Partition function of an Ising spin glass on a 3×5 square grid

Spins σ = ±1 on sites a to o have H = −ΣJσσ′ over 22 bonds.
J = 1: ab, bg, di, fk, gl, hi, kl, lm, mn
J = −1: af, bc, cd, ch, de, ej, fg, gh, hm, ij, in, jo, no
Bound ln Z at kT = 2.

Bounds are rounded outwards (lower ones down, upper ones up), and the gaps between them come from the printed numbers.

As a trial state, keep only the tree ab, af, cd, ch, de, fg, gh, hi, hm, in, jo, kl, lm, no. Correlations multiply along it, with t = tanh(1/2) = 0.4621, so the other bonds' J⟨σσ⟩ are: bc via afgh, −t⁵; bg via af, t³; di via ch, t³; ej via dchino, −t⁷; fk via ghml, −t⁵; gl via hm, t³; ij via no, t³; mn via hi, t³. Gibbs–Bogoliubov adds (5t³ − 2t⁵ − t⁷)/T to 15 ln 2 + 14 ln cosh(1/2), so ln Z ≥ 12.302. Retuning the tree's correlations gives 12.429, with in moving most, to −0.72.

If a random tree contains each bond with probability ρ, then H is the mean of tree models with couplings J/ρ, and convexity bounds ln Z from above. With the two trees
ab, bg, cd, de, di, fg, fk, gh, hi, hm, ij, jo, lm, mn
ab, af, bc, cd, ch, di, ej, fk, gl, in, jo, kl, mn, no
equally likely, ln Z ≤ 15 ln 2 + 6 ln cosh(1/2) + 8 ln cosh(1) ≤ 14.589. Over all 30,305 spanning trees, ρ is the effective resistance: 177/319 on ch, hm; 311/551 on gh, hi; about 0.57 on bg, di, gl, in; 321/551 on fg, ij; about 0.67 on bc, cd, lm, mn; about 0.70 on ab, af, de, ej, fk, jo, kl, no. The unrounded values give 14.362.

Any n sites can hold Σρ ≤ n − 1, and within that limit the best ρ evens out |J|/ρ. The densest part is the whole graph, with Σ|J| = 22 for 14 tree bonds. So ln Z ≤ 15 ln 2 + 14 ln cosh(11/14) ≤ 14.336, whatever the signs.

Splitting Z by the relative signs of some spins merges them into one, which feels the sum of their fields. Each line bounds one branch's ln Z with its own best ρ, after any constant ΣJσσ′/T among the merged spins.
b = h: field a − 2c + i − m; 14 ln 2 + ln cosh(1) + 7 ln cosh(11/14) + 5 ln cosh(7/10) ≤ 13.2435
b = −h: field a + 2g − i + m; 14 ln 2 + ln cosh(1) + 5 ln cosh(4/5) + 6 ln cosh(3/4) + ln cosh(1/2) ≤ 13.2614
b = h = n: field a − 2c − o; 13 ln 2 + ln cosh(1) + 5 ln cosh(7/10) + 3 ln cosh(2/3) + 3 ln cosh(1/2) ≤ 11.564
b = h = −n: field a − 2c + 2i − 2m + o; 13 ln 2 + 4 ln cosh(1) + 3 ln cosh(5/6) + 5 ln cosh(7/10) ≤ 12.822
b = −h = n: field a + 2g − 2i + 2m − o; 13 ln 2 + 4 ln cosh(1) + 3 ln cosh(5/6) + 4 ln cosh(3/4) + ln cosh(1/2) ≤ 12.839
b = −h = −n: field a + 2g + o; 13 ln 2 + ln cosh(1) + 4 ln cosh(3/4) + 3 ln cosh(2/3) + 4 ln cosh(1/2) ≤ 11.581
The table sums Z over these branches and those of further splits, giving each its own retuned tree for the lower bound. The spins are picked greedily for the upper bound, in an untimed search. Gaps are relative to ln Z − 15 ln 2, which by enumeration is 2.687.
spins merged | ln Z ≥ | ln Z ≤ | gap | time
bh | 12.613 | 13.946 | 50% | 0.2 s
bhn | 12.740 | 13.774 | 38% | 0.2 s
bhnj | 12.802 | 13.713 | 34% | 0.4 s
bhnjd | 12.908 | 13.436 | 20% | 0.6 s
bhnjdf | 12.968 | 13.408 | 16% | 1 s
bhnjdfl | 13.084 | 13.085 | 0.037% | 0.2 s

Of eight rings of 4 bonds, bchg, deji and fglk are frustrated. Enumeration gives the levels −16 (×20), −14 (×74), −12 (×204), −10 (×590), … and ln Z = 13.084. Bethe's choice ρ = 1 gives 13.040, which the bounds already show to be too low. At other temperatures, without branching, ln Z is bounded as follows.
T | tree ≥ | exact | reweighted ≤
8 | 10.50 | 10.57 | 10.67
4 | 10.85 | 11.08 | 11.46
1 | 18.77 | 19.58 | 23.29
1/2 | 34.18 | 35.06 | 44.72